Adsorbed layer on the square lattice, with a hard core, V₃, V₄, V₅ and V₆

The infinite square lattice consists of the integer points (x, y), with metric R² = x² + y². Each site has an occupation n = 0 or 1, and H = Σ V nᵢnⱼ, counting each pair once, with couplings labelled by symmetry class. No two particles may form a pair of class 1 or 2. The particles model adatoms on the hollow sites of an fcc(100) face, ignoring any lower symmetry of the substrate.

class | R² | example | pairs per site
1 | 1 | (0,0) to (1,0) | 2
2 | 2 | (0,0) to (1,1) | 2
3 | 4 | (0,0) to (2,0) | 2
4 | 5 | (0,0) to (2,1) | 4
5 | 8 | (0,0) to (2,2) | 2
6 | 9 | (0,0) to (3,0) | 2

Bound the least energy per site E₀ at each coverage θ from 0 to close packing, for (V₃, V₄, V₅, V₆) = (8, −4, 5, 5), (3, 1, −1, −2), (6, 5, 1, −2), (10, 9, 4, −6) and (2, 1, 1, 1).

With spatial averages θ = ⟨n⟩ and P = ⟨nᵢnⱼ⟩, the energy per site is E = 2V₃P₃ + 4V₄P₄ + 2V₅P₅ + 2V₆P₆. An inequality that holds in every state of a small cluster can be averaged over all the cluster's symmetry images. That makes it a linear constraint on these moments in any configuration, periodic or not. Below, a, b, c, … are the values on a cluster's sites, in order, and brackets give the classes of their pairs. Coexisting domains of two structures attain the chord between their points (θ, E). Kanamori's method proves a chord to be E₀ by writing E minus the chord as a sum of nonnegative terms.

For (8, −4, 5, 5), E = 16P₃ − 16P₄ + 10P₅ + 10P₆. A search of periodic cells suggests these structures, with moments (θ, P₃, P₄, P₅, P₆):
I: the empty lattice; (0, 0, 0, 0, 0); E = 0
II: particles only where 2x − y ≡ 0 mod 5 (5-site √5×√5 cell); (1/5, 0, 1/10, 0, 0); E = −8/5
III: particles only where 2x + y ≡ 0 mod 4 (4-site cell); (1/4, 1/8, 1/8, 0, 0); E = 0

On the triangle a (0,0), b (2,1), c (1,2) [bc excluded; ab, ac in class 4], the integer N = b+c−a has ⟨N⟩ = θ and ⟨N²⟩ = 3θ − 4P₄, so N(N−1) ≥ 0 gives L₁ = θ − 2P₄ ≥ 0.
Chord I–II is exact, as E + 8θ = 8L₁ + 16P₃ + 10P₅ + 10P₆ ≥ 0.
On the centred square a (0,−1), b (−1,0), c (0,0), d (1,0), e (0,1) [ab, ac, ad, bc, be, cd, ce, de excluded; ae, bd in 3], N = a+b+c+d+e has ⟨N⟩ = 5θ and ⟨N²⟩ = 5θ + 4P₃, so (N−1)(N−2) ≥ 0 gives L₂ = 1 − 5θ + 2P₃ ≥ 0.
Chord II–III is exact, as E − (32θ − 8) = 8L₁ + 8L₂ + 10P₅ + 10P₆ ≥ 0.
On the square a (0,0), b (1,0), c (0,1), d (1,1) [all pairs excluded], only one particle fits, so L₃ = 1 − 4θ ≥ 0.
Also 1/4 − θ = (1/4)L₃, so III is close-packed.

So at chemical potential μ the ground state has θ = 1/5 for −8 < μ < 32. A linear program at fixed θ also bounds E₀, starting from the range that the one-site moment leaves each term alone (Fréchet's inequalities). The table gives its bound at the θ of II and III as larger clusters are admitted, and the worst gap there, relative to |E| = 8/5 of II.

θ | 1/5 | 1/4 | gap
each term alone (Fréchet) | −16/5 | −4 | 250%
plus L on ≤ 3 sites | −8/5 | −2 | 125%
plus L on ≤ 4 sites | −8/5 | −2 | 125%
plus L on ≤ 5 sites | −8/5 | 0 | 0

For (3, 1, −1, −2), E = 6P₃ + 4P₄ − 2P₅ − 4P₆. The candidates are:
I: θ = 0, E = 0
IV: particles only at (0,0), with periods (3,0), (0,3) (9-site 3×3 cell); (1/9, 0, 0, 0, 1/9); E = −4/9
V: particles only where 2x − y ≡ 0 mod 6 (6-site cell); (1/6, 0, 1/24, 1/12, 1/12); E = −1/3
VI: particles only at (0,0), with periods (2,0), (0,2) (4-site 2×2 cell); (1/4, 1/4, 0, 1/4, 0); E = 1

On a (−2,0), b (1,0), c (0,1), d (0,2) [bc, cd excluded; ac, bd in 4; ad in 5; ab in 6], N = b+c+d−a has ⟨N⟩ = 2θ and ⟨N²⟩ = 4θ − 2P₅ − 2P₆, so N(N−1) ≥ 0 gives L₄ = θ − P₅ − P₆ ≥ 0.
Chord I–IV is exact, as E + 4θ = 4L₄ + 6P₃ + 4P₄ + 2P₅ ≥ 0.
On a (0,−1), b (−2,0), c (1,0), d (0,1) [ac, cd excluded; ad in 3; ab, bd in 4; bc in 6], N = a−b+c+d has ⟨N⟩ = 2θ and ⟨N²⟩ = 4θ + 2P₃ − 4P₄ − 2P₆, so N(N−1) ≥ 0 gives L₅ = θ + P₃ − 2P₄ − P₆ ≥ 0.
On a (0,0), b (1,0), c (2,0), d (0,1), e (1,1), f (2,1), g (0,2), k (1,2), l (2,2), add these lines, whose means follow the arrows:
  −(a + b + c + d + e + f + g + k + l) → −9θ
  ac + ag + bk + cl + df + gl → 6P₃
  af + ak + bg + bl + cd + ck + dl + fg → 8P₄
  al + cg → 2P₅
Over 35 allowed states the least sum is −1, so L₆ = 1 − 9θ + 6P₃ + 8P₄ + 2P₅ ≥ 0.
Chord IV–V is exact, as E − (2θ − 2/3) = (10/3)L₄ + (2/3)L₅ + (2/3)L₆ + (4/3)P₃ ≥ 0.
On a (0,0), b (1,0), c (0,1), d (2,2) [ab, ac, bc excluded; bd, cd in 4; ad in 5], N = a+b+c−d has ⟨N⟩ = 2θ and ⟨N²⟩ = 4θ − 4P₄ − 2P₅, so N(N−1) ≥ 0 gives L₇ = θ − 2P₄ − P₅ ≥ 0.
On a (0,−1), b (1,−1), c (−1,0), d (0,0), e (1,0), f (2,0), g (0,1), k (1,1), add:
  −(a + b + d + e + g + k) → −6θ
  ag + bk → 2P₃
  ak + bg → 2P₄
  −cf → −P₆
Over 22 allowed states the least sum is −1, so L₈ = 1 − 6θ + 2P₃ + 2P₄ − P₆ ≥ 0.
Chord V–VI is exact, as E − (16θ − 3) = L₄ + L₇ + 3L₈ ≥ 0.
So θ = 1/9 for −4 < μ < 2 and θ = 1/6 for 2 < μ < 16. At θ = 1/4 the linear program's bound, with Fréchet's inequalities always kept, drops from 1 to 3/4 without L₇ and 0 without L₈. No other single L matters there.

For (6, 5, 1, −2), E = 12P₃ + 20P₄ + 2P₅ − 4P₆. The candidates are:
I: θ = 0, E = 0
IV: θ = 1/9, E = −4/9
V: θ = 1/6, E = 2/3
VII: particles only where 4x − y ≡ 0, 2 mod 10 (10-site cell); (1/5, 1/10, 1/40, 1/10, 1/20); E = 17/10
VI: θ = 1/4, E = 7/2

Chord I–IV is exact, as E + 4θ = 4L₄ + 12P₃ + 20P₄ + 6P₅ ≥ 0.
On a (−1,0), b (0,0), c (1,0), d (2,0), e (0,1), f (1,1), g (2,1), k (0,2), l (1,2), m (2,2), add:
  −(b + c + e + f + g + k + l + m) → −8θ
  bk + cl + dm + eg + km → 5P₃
  ak + bg + bl + ck + cm + dl + em + gk → 8P₄
  bm → P₅
  −ad → −P₆
Over 53 allowed states the least sum is −1, so L₉ = 1 − 8θ + 5P₃ + 8P₄ + P₅ − P₆ ≥ 0.
On a (−1,0), b (0,0), c (1,0), d (2,0), e (−1,1), f (0,1), g (1,1), k (2,1), l (−1,2), m (0,2), o (1,2), p (2,2), add:
  −2(b + c + f + g + m + o) → −12θ
  2(bm + co) + al + dp → 6P₃
  2(am + bl + bo + cm + cp + do) → 12P₄
  −2(ad + ek + lp) → −6P₆
Over 93 allowed states the least sum is −2, so L₁₀ = 1 − 6θ + 3P₃ + 6P₄ − 3P₆ ≥ 0.
Chord IV–V is exact, as E − (20θ − 8/3) = 2L₉ + (2/3)L₁₀ ≥ 0.
On the sites of L₆, add:
  −2(a + c + g + l) − 3(b + d + e + f + k) → −23θ
  3(bk + df) + ac + ag + cl + gl → 10P₃
  2(af + ak + bg + bl + cd + ck + dl + fg) → 16P₄
  al + cg → 2P₅
Over 35 allowed states the least sum is −3, so L₁₁ = 3 − 23θ + 10P₃ + 16P₄ + 2P₅ ≥ 0.
On a (−1,0), b (0,0), c (1,0), d (2,0), e (−1,1), f (0,1), g (1,1), k (2,1), l (0,2), m (1,2), add:
  −(b + c + e + f + g + k + l + m) → −8θ
  bl + cm + eg + fk → 4P₃
  al + bk + bm + ce + cl + dm + em + kl → 8P₄
  ek − ad → 0, in class 6
Over 43 allowed states the least sum is −1, so L₁₂ = 1 − 8θ + 4P₃ + 8P₄ ≥ 0.
On a (0,−1), b (−1,0), c (0,0), d (1,0), e (2,0), f (−1,1), g (0,1), k (1,1), l (2,1), m (0,2), o (1,2), add:
  −(c + d + g + k + o) → −5θ
  do → P₃
  co + eo → 2P₄
  −(am + be + fl) → −3P₆
Over 61 allowed states the least sum is −1, so L₁₃ = 1 − 5θ + P₃ + 2P₄ − 3P₆ ≥ 0.
Chord V–VII is exact, as E − (31θ − 9/2) = L₁₁ + (1/6)L₁₂ + (4/3)L₁₃ ≥ 0.
On a (0,0), b (1,0), c (0,1), d (1,1), e (2,1), f (1,2), g (2,2) [ab, ac, ad, bc, bd, be, cd, cf, de, df, dg, ef, eg, fg excluded; bf, ce in 3; ae, af, bg, cg in 4; ag in 5], N = a+b+c+d+e+f+g has ⟨N⟩ = 7θ and ⟨N²⟩ = 7θ + 4P₃ + 8P₄ + 2P₅, so (N−1)(N−2) ≥ 0 gives L₁₄ = 1 − 7θ + 2P₃ + 4P₄ + P₅ ≥ 0.
Chord VII–VI is exact, as E − (36θ − 11/2) = 2L₈ + (5/6)L₁₂ + (2/3)L₁₃ + 2L₁₄ ≥ 0.
So θ = 1/9 for −4 < μ < 20, θ = 1/6 for 20 < μ < 31 and θ = 1/5 for 31 < μ < 36. At θ = 1/4 the linear program's bound drops from 7/2 to 13/4 without L₁₄. No other single L matters there.

For (10, 9, 4, −6), E = 20P₃ + 36P₄ + 8P₅ − 12P₆. The candidates are:
I: θ = 0, E = 0
IV: θ = 1/9, E = −4/3
VIII: particles only where 3x + 2y ≡ 0 mod 6 (6-site cell); (1/6, 1/12, 0, 0, 1/12); E = 2/3
VII: θ = 1/5, E = 31/10
III: θ = 1/4, E = 7

Chord I–IV is exact, as E + 12θ = 12L₄ + 20P₃ + 36P₄ + 20P₅ ≥ 0.
Chord IV–VIII is exact, as E − (36θ − 16/3) = (4/3)L₆ + 4L₁₀ + (4/3)P₄ + (16/3)P₅ ≥ 0.
On a (1,−1), b (0,0), c (1,0), d (2,0), e (−1,1), f (0,1), g (1,1), k (2,1), l (0,2), m (1,2), o (2,2), add:
  −2(b + d + k + l + m + o) − 3(c + f + g) → −21θ
  2(cm + fk) + bd + bl + do + lo → 8P₃
  2(cl + co + df + fo) + bk + bm + dm + kl → 12P₄
  bo + dl → 2P₅
  −(am + ek) → −2P₆
Over 62 allowed states the least sum is −3, so L₁₅ = 3 − 21θ + 8P₃ + 12P₄ + 2P₅ − 2P₆ ≥ 0.
On a (0,−1), b (1,−1), c (−1,0), d (0,0), e (1,0), f (2,0), g (−1,1), k (0,1), l (1,1), m (2,1), o (0,2), p (1,2), add:
  −(d + e + k + l) → −4θ
  −(ao + bp + cf + gm) → −4P₆
Over 79 allowed states the least sum is −1, so L₁₆ = 1 − 4θ − 4P₆ ≥ 0.
Chord VIII–VII is exact, as E − (73θ − 23/2) = 6L₁₄ + L₁₅ + (5/2)L₁₆ ≥ 0.
Chord VII–III is exact, as E − (78θ − 25/2) = 2L₈ + 8L₁₄ + (5/2)L₁₆ ≥ 0.
So θ = 1/9 for −12 < μ < 36, θ = 1/6 for 36 < μ < 73 and θ = 1/5 for 73 < μ < 78. At θ = 1/4 the linear program's bound drops from 7 to 23/4 without L₁₄ and 79/12 without L₁₆. No other single L matters there.

For (2, 1, 1, 1), E = 4P₃ + 4P₄ + 2P₅ + 2P₆. The candidates are:
I: θ = 0, E = 0
IX: particles only where 3x − y ≡ 0 mod 10 (10-site √10×√10 cell); (1/10, 0, 0, 0, 0); E = 0
X: particles only where 2x − y ≡ 0 mod 7 (7-site cell); (1/7, 0, 1/28, 0, 0); E = 1/7
II: θ = 1/5, E = 2/5
III: θ = 1/4, E = 1

Chord I–IX is exact, as E = 4P₃ + 4P₄ + 2P₅ + 2P₆ ≥ 0.
On a (−1,−1), b (0,−1), c (1,−1), d (2,−1), e (−1,0), f (0,0), g (1,0), k (2,0), l (−1,1), m (0,1), o (1,1), p (2,1), r (−1,2), s (0,2), t (1,2), u (2,2), add:
  −(a + b + c + d + e + k + l + p + r + s + t + u) − 2(f + g + m + o) → −20θ
  ac + al + bd + bm + co + dp + eg + er + fk + fs + gt + ku + lo + mp + rt + su → 16P₃
  ag + am + bk + bl + bo + ce + cm + cp + df + do + eo + es + fp + fr + ft + gl + gs + gu + km + kt + lt + mu + or + ps → 24P₄
  ao + bp + cl + dm + et + fu + gr + ks → 8P₅
  ad + ar + du + ru → 4P₆
Over 314 allowed states the least sum is −2, so L₁₇ = 1 − 10θ + 8P₃ + 12P₄ + 4P₅ + 2P₆ ≥ 0.
Chord IX–X is exact, as E − ((10/3)θ − 1/3) = (1/3)L₁₇ + (4/3)P₃ + (2/3)P₅ + (4/3)P₆ ≥ 0.
Chord X–II is exact, as E − ((9/2)θ − 1/2) = (1/2)L₆ + P₃ + P₅ + 2P₆ ≥ 0.
Chord II–III is exact, as E − (12θ − 2) = L₂ + L₁₄ + P₅ + 2P₆ ≥ 0.
So θ = 1/10 for 0 < μ < 10/3, θ = 1/7 for 10/3 < μ < 9/2 and θ = 1/5 for 9/2 < μ < 12.

The searches whose results were kept took 0.8 s, with candidate clusters and inequalities already listed.